Moment hierarchy for the transverse-field Ising model on a modulated face-centred cubic lattice, J = (−1, 1, 0.6, −0.8), h = 3

Spins 1/2 with Pauli matrices X, Y, Z sit on an infinite face-centred cubic lattice with a periodic pattern of couplings. Its 3D cell has two sites (A, B), and B(1,1,0) is B shifted by (1,1,0) cells. Each cell's twelve bonds form four symmetry classes:
class 1, J₁ = −1: A–B, A–B(1,1,0), A–B(1,0,1), A–B(0,1,1) (making separate nets)
class 2, J₂ = 1: A–A(1,0,0), A–A(0,1,0) (making sheets)
class 3, J₃ = 0.6: A–B(1,0,0), A–B(0,1,0), A–B(0,0,1), A–B(1,1,1) (making separate nets)
class 4, J₄ = −0.8: B–B(1,0,0), B–B(0,1,0) (making sheets)
H = Σ J ZᵢZⱼ − h Σ Xᵢ counts each bond once, with h = 3. Bound the ground-state energy per site, e.

Bounds and proved ranges are rounded outwards (lower ends down, upper ends up), and a tiny safety margin can shift even round values. Gaps and percentages come from the printed numbers.

Let z₁, z₂, z₃, z₄ be the means of ⟨ZZ⟩ over each class and x(A), x(B) those of ⟨X⟩ over each letter's sites. Then e = −2z₁ + z₂ + 1.2 z₃ − 0.8 z₄ − 1.5 x(A) − 1.5 x(B). Squares give a first bound. Products are symmetrized, so that anticommuting strings cancel, and a string outside H is bounded by ±1.
Call A site 0 and B, B(1,1,0), B(1,0,1), B(0,1,1), A(1,0,0), A(−1,0,0), A(0,1,0), A(0,−1,0), B(1,0,0), B(0,1,0), B(0,0,1), B(1,1,1) sites 1 to 12, with T₁ = Z₀Z₁+Z₀Z₂+Z₀Z₃+Z₀Z₄, T₂ = Z₀Z₅+Z₀Z₆+Z₀Z₇+Z₀Z₈, T₃ = Z₀Z₉+Z₀Z₁₀+Z₀Z₁₁+Z₀Z₁₂ and T₄ = X₀. For V = −1.83 + 0.13 T₁ − 0.18 T₂ − 0.12 T₃ + T₄,
  0 ≤ V² = 3.3489 − 0.4758 T₁ + 0.6588 T₂ + 0.4392 T₃ − 3.66 T₄ + 0.0169 T₁² − 0.0468 T₁T₂ − 0.0312 T₁T₃ + 0.26 T₁T₄ + 0.0324 T₂² + 0.0432 T₂T₃ − 0.36 T₂T₄ + 0.0144 T₃² − 0.24 T₃T₄ + T₄².
On average T₁ = 4z₁, T₂ = 4z₂, T₃ = 4z₃, T₄ = x(A), T₁² ≤ 16, T₁T₂ ≥ −8 + 8z₃, T₁T₃ ≥ −8 + 8z₄, T₁T₄ = 0, T₂² ≤ 16, T₂T₃ ≤ 8 + 8z₁, T₂T₄ = 0, T₃² ≤ 16, T₃T₄ = 0 and T₄² = 1, so −1.5576 z₁ + 2.6352 z₂ + 1.3824 z₃ − 0.2496 z₄ − 3.66 x(A) ≥ −6.3377.
Call B site 0 and A, A(−1,−1,0), A(−1,0,−1), A(0,−1,−1), A(−1,0,0), A(0,−1,0), A(0,0,−1), A(−1,−1,−1), B(1,0,0), B(−1,0,0), B(0,1,0), B(0,−1,0) sites 1 to 12, with T₁ = Z₀Z₁+Z₀Z₂+Z₀Z₃+Z₀Z₄, T₂ = Z₀Z₅+Z₀Z₆+Z₀Z₇+Z₀Z₈, T₃ = Z₀Z₉+Z₀Z₁₀+Z₀Z₁₁+Z₀Z₁₂ and T₄ = X₀. For V = −1.5 + 0.19 T₁ − 0.05 T₂ + 0.1 T₃ + T₄,
  0 ≤ V² = 2.25 − 0.57 T₁ + 0.15 T₂ − 0.3 T₃ − 3T₄ + 0.0361 T₁² − 0.019 T₁T₂ + 0.038 T₁T₃ + 0.38 T₁T₄ + 0.0025 T₂² − 0.01 T₂T₃ − 0.1 T₂T₄ + 0.01 T₃² + 0.2 T₃T₄ + T₄².
On average T₁ = 4z₁, T₂ = 4z₃, T₃ = 4z₄, T₄ = x(B), T₁² ≤ 16, T₁T₂ ≥ −8 + 8z₂, T₁T₃ ≤ 8 + 8z₃, T₁T₄ = 0, T₂² ≤ 16, T₂T₃ ≥ −8 + 8z₁, T₂T₄ = 0, T₃² ≤ 16, T₃T₄ = 0 and T₄² = 1, so −2.36 z₁ − 0.152 z₂ + 0.904 z₃ − 1.2 z₄ − 3x(B) ≥ −4.5636.
Multiplying by 0.4083 and 0.5 and adding gives e ≥ −4.86949 + R, with the remainder R = −0.18404 z₁ + 0.00005 z₂ + 0.18357 z₃ − 0.09809 z₄ − 0.00563 x(A) (rounded away from zero). Since z₁ ≤ 1, z₂ ≥ −1, z₃ ≥ −1, z₄ ≤ 1 and x(A) ≤ 1, R ≥ −0.47138. So e ≥ −5.3409.

Any state bounds e from above. These repeat a unit along the given cell vectors, perhaps with commuting or disjoint gates on top, so that interval arithmetic can evaluate them on the infinite lattice.
optimized unit | repeated by | e ≤
four unentangled spins | (1,1,0) (1,0,−1) (1,−1,0) | −4.1948
four spins with 24 commuting gates exp(−iθSᶻSᶻ), one a bond, in local axes | (1,1,0) (1,0,−1) (1,−1,0) | −4.2053
one 16-site and one 8-site cluster | (2,1,−1) (2,−1,1) (1,2,1) | −4.1991
one 16-site and one 8-site cluster joined by six 4-site gates | (2,1,−1) (2,−1,1) (1,2,1) | −4.2020

The matrix ⟨P†Q⟩ over any list of operators is positive semidefinite in every state. A ground state averaged over symmetries keeps its energy, so entries can be equated under translations and 8 point operations, and many vanish or coincide by spin symmetries and time reversal. Optimizing over the remaining entries, or moments, is a semidefinite program, whose dual certificate is verified in interval arithmetic. Lists are centred on A and B, with 1 included, and reach is the sum of an operator's sites' distances from the centre, in bonds. For example, with A, B, A(1,0,0), B(1,0,0) as sites 0 to 3, the matrix's real part includes
P \ Q | Z₀ | Z₁ | Z₂ | Z₃ | iY₀
Z₀ | 1 | z₁ | z₂ | z₃ | x(A)
Z₁ | z₁ | 1 | ⟨Z₁Z₂⟩ | z₄ | 0
Z₂ | z₂ | ⟨Z₁Z₂⟩ | 1 | z₁ | 0
Z₃ | z₃ | z₄ | z₁ | 1 | 0
iY₀ | x(A) | 0 | 0 | 0 | 1

rung | operators added (how many at each centre) | moments | e ≥ | relative gap to −4.2053 | seconds
1 | X, Y, Z to reach 1 (39+39); H's own bond strings to reach 1 (12+12) | 84 | −4.2731 | 1.6% | <0.1
2 | X, Y, Z to reach 2 (165+165); H's own bond strings to reach 2 (36+36) | 467 | −4.2417 | 0.87% | 0.7
3 | other Pauli strings on bonds to reach 1 (96+96) | 1231 | −4.2138 | 0.20% | 2
4 | H's own bond strings to reach 3 (120+120); other Pauli strings on bonds to reach 2 (288+288) | 4063 | −4.2103 | 0.12% | 35

Starting from rung 3's −4.2138, each group of operators is either dropped or extended by one shell, and the extensions' gains were used to choose rung 4:
operators | e ≥ if dropped | next reach (how many) | moments | e ≥ if extended
X, Y, Z | −4.2312 | 3 (441+441) | 2845 | −4.2118
H's own bond strings | −4.2141 | 3 (120+120) | 2127 | −4.2123
other Pauli strings on bonds | −4.2417 | 2 (288+288) | 2999 | −4.2105
Dropping other Pauli strings on bonds costs most, 0.0279 or 328% of that rung's gap. Of the extensions that were run, that of other Pauli strings on bonds gains most, 0.0033 or 39% of that rung's gap.

Rung 4 raises the −5.3409 worked out above to −4.2103, with a separate certificate that isn't printed. So −4.2103 ≤ e ≤ −4.2053, which is 0.0105 to 0.0155 below the unentangled state's −4.1948. Minimizing and maximizing a mean under rung 3 and e ≤ −4.2053 bounds it too.
symmetry-averaged mean | rung 4, uncertified | best trial state | proved range
z₁ | 0.712 | 0.716 | 0.655 to 0.763
z₂ | −0.882 | −0.887 | −0.920 to −0.833
z₃ | −0.709 | −0.714 | not run
z₄ | −0.551 | −0.559 | not run
x(A) | 0.344 | 0.336 | not run
x(B) | 0.653 | 0.650 | 0.592 to 0.708
ZZ on A–A(0,0,1) (2 steps) | −0.881 | not run | −0.920 to −0.827
ZZ on A–A(1,1,0) (2 steps) | 0.881 | not run | 0.829 to 0.920
ZZ on A–B(0,0,−1) (3 steps) | −0.707 | not run | −0.764 to −0.635
ZZ on A–B(−1,−1,0) (3 steps) | 0.708 | not run | not run

At other values of h, rung 3 and a state with commuting gates, its repeating unit and angles chosen afresh for each row, give these bounds, beside some of the rung's uncertified means:
h | e ≥ | e ≤ | relative gap | x(A) | x(B) | ZZ on A–A(0,0,1)
0 | −3.4001 | −3.3999 | 0.0059% | 0.00 | 0.00 | −1.00
1 | −3.5001 | −3.4997 | 0.011% | 0.10 | 0.29 | −0.99
2 | −3.7817 | −3.7788 | 0.077% | 0.22 | 0.51 | −0.95
4 | −4.7770 | −4.7603 | 0.35% | 0.49 | 0.76 | −0.76
5 | −5.4629 | −5.4364 | 0.49% | 0.65 | 0.85 | −0.58
7 | −7.1821 | −7.1566 | 0.36% | 0.94 | 0.97 | −0.10